Handy–Bessis bounds for a linear rotor in the potential −cos θ, with M = 0

A linear rigid rotor at an angle θ to a field has H = J² + V, with V = −cos θ, in units of its rotational constant. Its angular momentum about the field is M = 0, and J is not truncated. Bound the lowest level of this sector, E₀.

Bounds, including derived ones, are rounded outwards (lower ones down, upper ones up). Widths and widening factors come from the printed numbers, and keep two significant digits.

Let z = cos θ, with a prime for d/dz. The lowest state has no node, so μₜ = ∫zᵗψ dz are the moments of a positive measure. For a test function h, (H − E)h = R with
  R = (z² − 1)h″ + 2zh′ + (−z − E)h.
At E = E₀, ∫Rψ dz = 0. Taking h = zᵗ gives
  −μₜ₊₁ + [t(t + 1) − E]μₜ − t(t − 1)μₜ₋₂ = 0
With μ₀ = 1, in terms of E alone,
  μ₁ = −E
  μ₂ = −2E + E²
  μ₃ = −2 − 12E + 8E² − E³
  μ₄ = −24 − 136E + 108E² − 20E³ + E⁴
  μ₅ = −480 − 2672E + 2284E² − 508E³ + 40E⁴ − E⁵

Their Hankel matrix must be positive, also when weighted by 1 − z². For instance,
  μ₂ − μ₁² = −2E ≥ 0
  μ₂μ₄ − μ₃² = −4 + 136E² − 164E³ + 60E⁴ − 6E⁵ ≥ 0
Where that fails, some h has R > 0, which the integral above forbids at E₀. At E = −0.159,
  h = z³ + 12z² + 72.8z + 151.4
  h′ = 3z² + 24z + 72.8
  h″ = 6z + 24
  R = −z⁴ + 0.159z³ + 1.108z² − 0.2248z + 0.0726
R is positive for −1 < z < 1, with minimum 0.061 at z ≈ 0.101. As h > 0 too, the local energy E + R/h exceeds E, and E₀ > −0.159 (Barta).
At E = −0.1563,
  h = −z³ − 12z² − 73z − 151.4
  h′ = −3z² − 24z − 73
  h″ = −6z − 24
  R = z⁴ − 0.1563z³ − 0.8756z² − 0.0099z + 0.33618
R is positive for −1 < z < 1, with minimum 0.085 at z ≈ 0.725. Here h < 0, so the local energy E + R/h is below E, and E₀ < −0.1563.
The table has the best bounds found as more moments are used, each with an exactly checked h. Diagonalization guides the search for E. The interval's width is relative to the first excitation energy in this sector, E₁ − E₀ ≈ 2.25.

moments up to | matrix size | E₀ | width | seconds
z² | 2 | [−0.42, 0.01] | 0.19 | 0.02
z⁴ | 3 | [−0.1585, −0.1571] | 6.2×10⁻⁴ | 0.04
z⁶ | 4 | [−0.15766377, −0.15766326] | 2.3×10⁻⁷ | 0.04

With moments up to z⁴: leaving out the matrix weighted by 1 − z² widens the interval to [−18.2, −0.1571], by a factor of 13000.

E₀ is concave in the coefficient of z in V, with slope ⟨z⟩. The same method gives E₀ ≥ −0.2222039 at −1.2 and E₀ ≥ −0.1028216 at −0.8. The chords to E₀ ≤ −0.15766326 at −1 put ⟨z⟩ in [0.274, 0.323], and diagonalization gives 0.299.

Perturbation theory about the free rotor multiplies its lowest state by 1 + h₁ + h₂ + …, with
  h₁ = 0.5z
  h₂ = (1/12)z²
Its energy term vanishes at orders 3 and 5. Its partial sums, of the terms as rounded, compare with the best bounds on E₀ as follows.

order | energy term | sum | (sum − nearer bound)/(E₁ − E₀)
0 and 1 | 0 | 0 | 0.070
2 | −1/6 ≈ −0.166667 | −0.166667 | −0.0040
4 | 11/1080 ≈ 0.010185 | −0.156482 | 5.3×10⁻⁴
6 | −47/34020 ≈ −0.001382 | −0.157864 | −8.9×10⁻⁵

Let E* be the lowest level for M = 1. With test functions (1 − z²)^(1/2) h,
  R = (z² − 1)h″ + 4zh′ + (−z + 2 − E)h
  −μₜ₊₁ + [(t + 1)(t + 2) − E]μₜ − t(t − 1)μₜ₋₂ = 0
  μ₁ = 2 − E
  μ₂ = 12 − 8E + E²
  μ₃ = 142 − 108E + 20E² − E³
At E = 1.949,
  h = z³ + 20z² + 200z + 802
  h′ = 3z² + 40z + 200
  h″ = 6z + 40
  R = −z⁴ − 1.949z³ + 1.02z² + 2.2z + 0.902
R is positive for −1 < z < 1, with minimum 0.23 at z ≈ −0.545. Also h > 0, so E* > 1.949.
At E = 1.9517,
  h = −z³ − 20z² − 200z − 802
  h′ = −3z² − 40z − 200
  h″ = −6z − 40
  R = z⁴ + 1.9517z³ − 0.966z² − 1.66z + 1.2634
R is positive for −1 < z < 1, with minimum 0.47 at z ≈ 0.583. Here h < 0, so the local energy E + R/h is below E, and E* < 1.9517.
Moments up to z⁶ put E* in [1.95033387, 1.95033392], and E* − E₀ in [2.10799713, 2.10799769].